First hole band in a continuum model of twisted bilayer WSe₂ at 2°

Take a moiré period of 9.5 nm and a mass of 0.43 mₑ, rounded so that a wave p = (h, j), in reciprocal vectors 60° apart, costs 52|p|² = 52(h² + hj + j²) meV. Summing over g = (1, 0), (−1, 1), (0, −1), and with illustrative couplings, one valley's holes see −30 Σ cos(g·r + 50°) in layer 1 and −30 Σ cos(g·r − 50°) in layer 2. Tunnelling out of layer 2 multiplies by −18 Σ exp(iq·r), over q = (−1/3, −1/3), (2/3, −1/3), (−1/3, 2/3). Bloch vector k has p = k + G + K in layer 1 and k + G − K in layer 2, with K = (1/3, 1/3). G is any reciprocal vector. With bands E₁(k) ≤ E₂(k) ≤ …, bound the first one's width W and the gap Δ = min E₂ − max E₁, and test whether the band is topological.

Bounds not marked as approximate are rounded outwards (lower ones down, upper ones up), scaled squared distances up and margins down. Percentages and bounds on W and Δ come from the printed numbers.

The potential is at least −57.9 and the tunnelling at most 54 in norm, so H ≥ 52|p|² − 111.9. Using that on the waves beyond a cutoff, in the Schur complement, gives a lower matrix to set against Ritz's. At Γ and ±K, combine each wave with its turns by 120°, which takes (1, 0) to (−1, 1), and by 240°, weighted by 1, ωᵐ and ω²ᵐ, with ω = exp(2πi/3). H conserves this rotation index m, and the waves with |p|² ≤ 1/3 give these small matrices:

k | m | layer: diagonal entry | size of coupling | lowest level ≤ | with more waves
Γ | 0 | 1: 52/3 − 30 cos 50° ≈ −1.95; 2: 52/3 − 30 cos 50° ≈ −1.95 | 36 | −37.95 | [−54.76, −54.75]
Γ | 1 | 1: 52/3 − 30 cos 170° ≈ 46.88; 2: 52/3 − 30 cos 170° ≈ 46.88 | 18 | 28.88 | [−8.25, −8.24]
Γ | 2 | 1: 52/3 − 30 cos 290° ≈ 7.073; 2: 52/3 − 30 cos 290° ≈ 7.073 | 18 | −10.92 | [−17.32, −17.31]
K | 0 | 1: 52/3 − 30 cos 50° ≈ −1.95; 2: 0 | 18√3 | −32.16 | [−55.90, −55.89]
K | 1 | 1: 52/3 − 30 cos 290° ≈ 7.073 | – | 7.08 | [−10.90, −10.89]
K | 2 | 1: 52/3 − 30 cos 170° ≈ 46.88 | – | 46.88 | [−4.69, −4.68]

Inversion with the layers swapped gives −K the levels of K, with the same m. In the whole zone |k| ≤ 1/√3, and one lower matrix serves for all levels below −9 if the omitted waves lie higher:

waves | omitted waves at least | upper − lower for E₁ and E₂ at the corners
24 | 52(√(13/3) − 1/√3)² − 111.9 ≈ 6 | up to about 51
42 | 52(√(19/3) − 1/√3)² − 111.9 ≈ 84 | up to about 0.59
72 | 52(√(31/3) − 1/√3)² − 111.9 ≈ 250 | up to about 0.0055
108 | 52(√(49/3) − 1/√3)² − 111.9 ≈ 512 | up to about 3.4×10⁻⁵

The symmetry k → −k, the rotations and a mirror with complex conjugation leave 1/12 of the zone, a triangle with corners Γ = (0, 0), M = (1/2, 0) and K = (1/3, 1/3). Cut it into cells, and let μ ≤ E₁ be the lower matrix's least eigenvalue. For any point c, μ − 52|k − c|² is concave in k, so its least value at the corners bounds the whole cell. With rounded entries, four triangles give E₁ ≥ −56.95:

corners | μ there | c | 52 × squared distance to c | least difference
Γ, (1/4, 0), (1/6, 1/6) | −54.76, −55.28, −55.41 | (0.1, 0.09) | 1.41, 0.89, 0.81 | −56.22
(1/6, 1/6), (1/3, 1/12), K | −55.41, −55.66, −55.90 | (0.27, 0.25) | 1.37, 1.11, 0.85 | −56.78
(1/4, 0), M, (1/6, 1/6) | −55.28, −55.78, −55.41 | (0.35, 0.08) | 1.27, 0.88, 1.32 | −56.73
(1/3, 1/12), M, K | −55.66, −55.78, −55.90 | (0.41, 0.17) | 1.05, 1.13, 1.05 | −56.95

From above, freeze each cell's lowest state at its centre. Its energy is convex in k, so the corners prove E₁ ≤ −53.76:

corners | frozen state's energy there
Γ, (1/4, 0), (1/12, 1/12) | −53.76, −54.35, −54.81
(1/12, 1/12), (1/4, 0), (1/6, 1/6) | −54.57, −54.87, −55.02
(1/6, 1/6), M, K | −54.11, −54.33, −54.55
(1/4, 0), M, (1/6, 1/6) | −54.81, −54.39, −54.52

E₂ is bounded from below like E₁, after adding to the lower matrix a large multiple of the projector on the centre's lowest state, which has rank one. Conversely, E₁ ≤ −55.8982 at K, E₁ ≥ −54.7505 at Γ and E₂ ≤ −17.3189 at Γ, so Δ ≤ 37.4316 and W ≥ 1.1477. The slack is the distance to that, as a share of it. Now bisect the worst cell repeatedly, each half keeping its parent's bound if that is better. Here the corner values and distances aren't rounded.

triangles, at most | min E₁ ≥ | max E₁ ≤ | min E₂ ≥ | W ≤ | slack | time
4 | −56.93 | −53.76 | −17.82 | 3.17 | 176% | 0.6 s
16 | −56.07 | −54.71 | −17.32 | 1.36 | 18% | 2.7 s
64 | −55.8999 | −54.7504 | −17.3191 | 1.1495 | 0.16% | 7.3 s

So 1.1477 ≤ W ≤ 1.1495 and 37.4313 ≤ Δ ≤ 37.4316 meV. The band is isolated, with Δ/W ≥ 32, and has m = 0, 0 and 0 at Γ, K and −K. Up to sign, their sum is the Chern number modulo 3, so that is a multiple of 3, perhaps zero.

As the phase varies from its 50°, these are the lowest state's m and the least margin by which it lies below the next:

phase | Γ | K | −K
10° | 0, by 57 | 0, by 61 | 0, by 61
40° | 0, by 45 | 0, by 51 | 0, by 51
70° | 0, by 16 | 0, by 25 | 0, by 25
100° | 2, by 11 | 0, by 6.2 | 0, by 6.2
130° | 2, by 10 | 0, by 3.6 | 0, by 3.6
160° | 2, by 15 | 0, by 6.5 | 0, by 6.5

So bands 1 and 2 touch at Γ between 70 and 100°.